One proton and four neutrons in the 0f7/2 shell with pairing and a hexadecapole force: bounds on the lowest I = 1/2, T = 3/2 level

One proton and four neutrons occupy one j = 7/2 orbit, a finite basis of 16 states, as in the simplest model of ⁴⁵Sc on a ⁴⁰Ca core. In MeV,
H = −1.5 n₀ − 0.37 n₁ + 0.33 n₂ + 0.44 n₃ − 0.11 n₄ − 0.45 n₅ + 0.33 n₆ − 0.07 n₇,
where n_J counts the pairs of angular momentum J = 0, …, 7 (isospin 1 for even J, 0 for odd). The pair energies are those of a hexadecapole–hexadecapole attraction, rounded, with a further 0.5 MeV of attraction for J = 0. Bound E, the lowest of the two levels with total spin I = 1/2 and isospin T = 3/2.

Bounds are rounded outwards (lower ones down, upper ones up), and the certificate's collected terms down. Gaps and percentages come from the printed numbers.

⟨H⟩ depends only on the mean n_J ≥ 0, so minimizing it under any conditions that every state obeys bounds E from below. There are 5·4/2 = 10 pairs, so E ≥ 10·(−1.5) = −15. Written as a sum over pairs, T² fixes Y = n₀ + n₂ + n₄ + n₆ at T(T + 1)/2 + 3·5·3/8 = 15/2. Likewise I² fixes X = 2 n₁ + 6 n₂ + 12 n₃ + 20 n₄ + 30 n₅ + 42 n₆ + 56 n₇ at I(I + 1) + 5·3·j(j + 1) = 3/4 + 945/4 = 237. These sum rules give −7.20, at n₀ = 109/21, n₆ = 97/42 and n₇ = 5/2.

The square of the rank-k multipole operator (k = 2, …, 7) can't be negative. Recoupled into pairs, it is G_k = 5 + 2 Σ R_k(J) n_J ≥ 0, with R_k(J) = −8(−1)^J{7/2 7/2 J; 7/2 7/2 k} (a 6j symbol). The isovector one (k ≥ 1) is G′_k = 15 + 2 (Σ_(J even) − 3 Σ_(J odd)) R_k(J) n_J ≥ 0. The SO(5) quasi-spin Casimir gives n₀ = [(5 − v)(17 − v)/4 + t(t + 1) − 15/4]/8 at seniority v and reduced isospin t. State counting allows (v, t) = (3, 1/2) and (5, 3/2), with n₀ = 1/2 and 0, so n₀ ≤ 1/2.

Of these 14 inequalities the minimum violates six. Each step imposes the violated one that raises the bound most. Only the closest runners-up are named, and bounds come from the unrounded minima.
1. Imposing n₀ ≤ 1/2 gives E ≥ −2.33, at n₀ = 1/2, n₄ = 7, n₅ = 43/26 and n₇ = 11/13. In its place, G₇ (which was −5.4) would give −4.52, G₅ (which was −5.9) would give −4.52 and G₃ (which was −6.7) would give −5.76.
2. G₅ = 5 − (6006 n₀ + 286 n₁ − 3146 n₂ + 78 n₃ + 2678 n₄ − 2178 n₅ + 742 n₆ − 98 n₇)/3003 is −1.02 there. Imposing G₅ ≥ 0 gives E ≥ −2.23, at n₀ = 1/2, n₄ ≈ 6.18, n₅ ≈ 2.35, n₆ ≈ 0.825 and n₇ ≈ 0.148.
3. G₂ = 5 + (210 n₀ + 170 n₁ + 98 n₂ + 10 n₃ − 70 n₄ − 110 n₅ − 70 n₆ + 98 n₇)/105 is −0.99 there. Imposing G₂ ≥ 0 gives E ≥ −2.13, at n₀ = 1/2, n₂ ≈ 0.207, n₄ ≈ 6.23, n₅ ≈ 2.02, n₆ ≈ 0.562 and n₇ ≈ 0.482.
Now all 14 hold. For a certificate, subtract the conditions with rounded multipliers, collect terms, and give all 10 pairs the lowest coefficient:
H ≥ H − 1.141 (1/2 − n₀) − 0.2364 G₅ − 0.1029 G₂ − 0.8138 (Y − 15/2) − 0.01307 (X − 237)
≥ 6.9340 − 0.9058 n₀ − 0.5403 n₁ − 0.9060 n₂ + 0.2795 n₃ − 0.9058 n₄ − 0.9058 n₅ − 0.9058 n₆ − 0.9057 n₇
≥ 6.9340 − 10·0.9060 ≥ −2.13.
Leaving out one group at a time, the linear program falls to −3.64 without seniority, to −2.33 without the odd-rank G_k and to −2.23 without the even-rank G_k, and can spare the G′_k.

Trial states in this sector bound E from above. One of greatest G₂, with n_J ≈ 0.19, 0.32, 2.95, 0.82, 1.84, 0.39, 2.53, 0.97, gives E ≤ 1.33. The best I = 1/2, T = 3/2 vector in 51 determinants (30 ms), with n_J ≈ 0.47, 0.24, 1.06, 0.95, 3.67, 0.93, 2.30, 0.37, gives E ≤ −0.12. The best vector's excess of 2.01 MeV over −2.13 comes from the certificate's terms (multiplier times value in the unrounded state), led by 1.1855·0.949 for n₃ (56%), 0.2364·1.96 for G₅ (23%), 0.1029·2.82 for G₂ (14%) and 0.3657·0.244 for n₁ (4%).

For O of the form a†a†a† (T1) or a†a†a (T2), the three-body terms of O†O + OO† ≥ 0 cancel, which leaves 37 matrix conditions on the n_J, of size ≤ 8. Step 3 violates six, above all T2 at rank 11/2 and isospin 1/2. That one implies −39 n₀ + 64 n₁ + 132 n₂ + 41 n₃ − 42 n₄ + 27 n₅ + 11 n₆ + 58 n₇ ≥ 0, where step 3 has −165, and this cut alone gives −1.59. With all 37, a minimum (uncertified) has n_J ≈ 0.50, 0.03, 1.05, 0.00, 5.02, 1.82, 0.93, 0.66.
conditions | E ≥ | gap | time
sum rules | −7.20 | 365% | <1 ms
linear program | −2.13 | 104% | 1 ms
+ T1 | −2.13 | 104% | 20 ms
+ T2 | −1.53 | 73% | 40 ms
Gaps to the upper bound are shares of the 1.94 MeV spread of the pair energies. So −1.53 ≤ E ≤ −0.12 MeV, with the lower bound from the T2 row, whose own certificate isn't printed.

For 5 nucleons and I = 1/2, each isospin has its own value of Y, and so its own two lower bounds and upper bound:
T | levels | linear program | + T1, T2 | E ≤
1/2 | 3 | −3.47 | −2.95 | −1.09
3/2 | 2 | −2.13 | −1.53 | −0.12
The best trial state has T = 1/2, but these figures don't exclude T = 3/2 as the lowest.